Is there a gap in a qubit chain with the move 001 ↔ 100?

Each site of an infinite chain has the states |0⟩, |1⟩, and H = Σhᵢ, where hᵢ acts on 3 consecutive sites as 2P₁ + P₂, with orthogonal projectors on
P₁: 2|001⟩ + |100⟩
P₂: the span of |010⟩, |111⟩
Bound Δ, the infimum of the positive spectrum over all finite defects and domain walls between zero-energy states.

All bounds are rounded outwards (lower ones down, upper ones up). The percentage width comes from the printed bounds, as does the percentage after “at least”, which is rounded down.

The moves conserve the count N(1). Up to period 3, the repeating patterns on which no term acts are 0 and 011.

Upper bounds. H maps a finite defect in such patterns only to other shapes and positions of it, and any positive level among these is at least Δ (z is the Bloch phase per step, tried at ±1). A search of hundreds of defects for low levels gave these examples:
- …000 1 000… only hops, in steps of 2. On it 5H = 15 + 4z + 4z⁻¹. At z = −1 this is 7/5.
- …110110 0 011011… and …101101 00 101101… form a closed class, which travels in steps of 3. On it 5H = [[10,4+4z⁻¹], [4+4z,20]]. At z = 1 the lowest level is (15 − √89)/5 ≤ 1.114.
- …011011 101101… cannot move. On it H = 1.
- …110110 000… reaches more than 1000 shapes. Keeping 3, 10, 40, 200, 1000 of them, always adding the narrowest neighbour (widths up to 4, 8, 11, 15, 19), and minimizing ⟨H²⟩/⟨H⟩, which ignores zero modes, gives Δ ≤ 0.361, 0.2278, 0.22465, 0.22463, 0.22463.

On 4 sites, h₁+h₂ splits the strings on which it acts into connected classes:
0001 0100: [[8,4], [4,7]]/5, characteristic polynomial 5x² − 15x + 8, eigenvalues (15 − √65)/10, (15 + √65)/10
0010 1000: [[13,4], [4,2]]/5, characteristic polynomial 5x² − 15x + 2, eigenvalues (15 − √185)/10, (15 + √185)/10
0011 1001 1100: [[8,4,0], [4,10,4], [0,4,2]]/5, eigenvalues 0, 6/5, 14/5
0101 (and 3 more with this spectrum): 1
1111: 2

On 5 sites, h₁+h₂+h₃ has these classes:
00001 00100 10000 (and 2 more with this spectrum): [[8,4,0], [4,15,4], [0,4,2]]/5, characteristic polynomial 25x³ − 125x² + 134x − 16, eigenvalues 0.136, 1.33, 3.53
00010 01000: [[13,4], [4,7]]/5, eigenvalues 1, 3
00101 10001 10100: [[13,4,0], [4,10,4], [0,4,7]]/5, characteristic polynomial (x − 2)(25x² − 100x + 59), eigenvalues (10 − √41)/5, 2, (10 + √41)/5
00111 10011 11001 11100: [[13,4,0,0], [4,10,4,0], [0,4,10,4], [0,0,4,7]]/5, characteristic polynomial 25x⁴ − 200x³ + 543x² − 572x + 188, eigenvalues 0.603, 1.43, 2.57, 3.40
01010 (and 2 more with this spectrum): 2
01011 (and 5 more with this spectrum): 1
11111: 3

Lower bounds. Let εₘ be the least nonzero level of m consecutive terms with open ends. Terms more than 2 apart commute, so their products are ≥ 0, and ‖h‖ ≤ 2. Squaring the block and adding its translates, as Knabe did, then gives Δ ≥ (mεₘ − 2² × 2)/(m − 2), which no length below makes positive. More flexibly, a semidefinite program makes Σᵢⱼhᵢhⱼ/(m − |i − j|) − γΣhᵢ/m + Y⊗1 − 1⊗Y ≥ 0 on the block, where Y acts on the excited states of m − 1 terms, within each class of strings that they connect. Over all translates Y cancels and only distant products are missing, so H² ≥ γH and Δ ≥ γ.
m | largest matrix | εₘ ≥ | in the class of | unknowns in Y | γ | seconds
3 | 4 | 0.1362 | 00001 | 14 | fails (≈ −1.1) | 0.03
4 | 6 | 0.1370 | 000011 | 47 | 0.132 | 0.2
5 | 10 | 0.1397 | 0011011 | 124 | 0.175 | 0.3
6 | 15 | 0.1414 | 00011011 | 327 | 0.2188 | 0.6
7 | 21 | 0.1415 | 001011011 | 874 | 0.2215 | 2
8 | 35 | 0.1415 | 0011011011 | 2375 | 0.22411 | 6
9 | 56 | 0.1415 | 00011011011 | 6554 | 0.22445 | 52

What mattered at m = 7. Each version of that inequality is limited by a worst block state (uncertified), whose products at distance 0, 1, … add up to about the best γ, in units of its energy. With Y = 0 it has ≈0, 1, ≈0, 2, 60, <1, 37% of its energy on successive terms, whereas Y forces equal shares.
version | % of its energy in the leading parts of h | products by distance | γ
Y = 0 | P₂: 61, P₁: 39 | 1.394, −0.027, −1.720, 0.016, ≈0, ≈0, ≈0 | none
no products beyond distance 2 | P₂: 59, P₁: 41 | 1.412, −0.742, −1.025 | none
full | P₁: 56, P₂: 44 | 1.563, −0.812, −1.019, 0.416, 0.050, 0.023, 0.002 | 0.2215

So 0.22445 ≤ Δ ≤ 0.22463, a width of 0.080% of the upper bound. The level ε₉ ≤ 0.1416, with ≈0, ≈0, ≈0, 1, ≈0, 2, 66, <1, 31% of its energy on successive terms, lies at least 36% below Δ: the ends put it inside the bulk gap.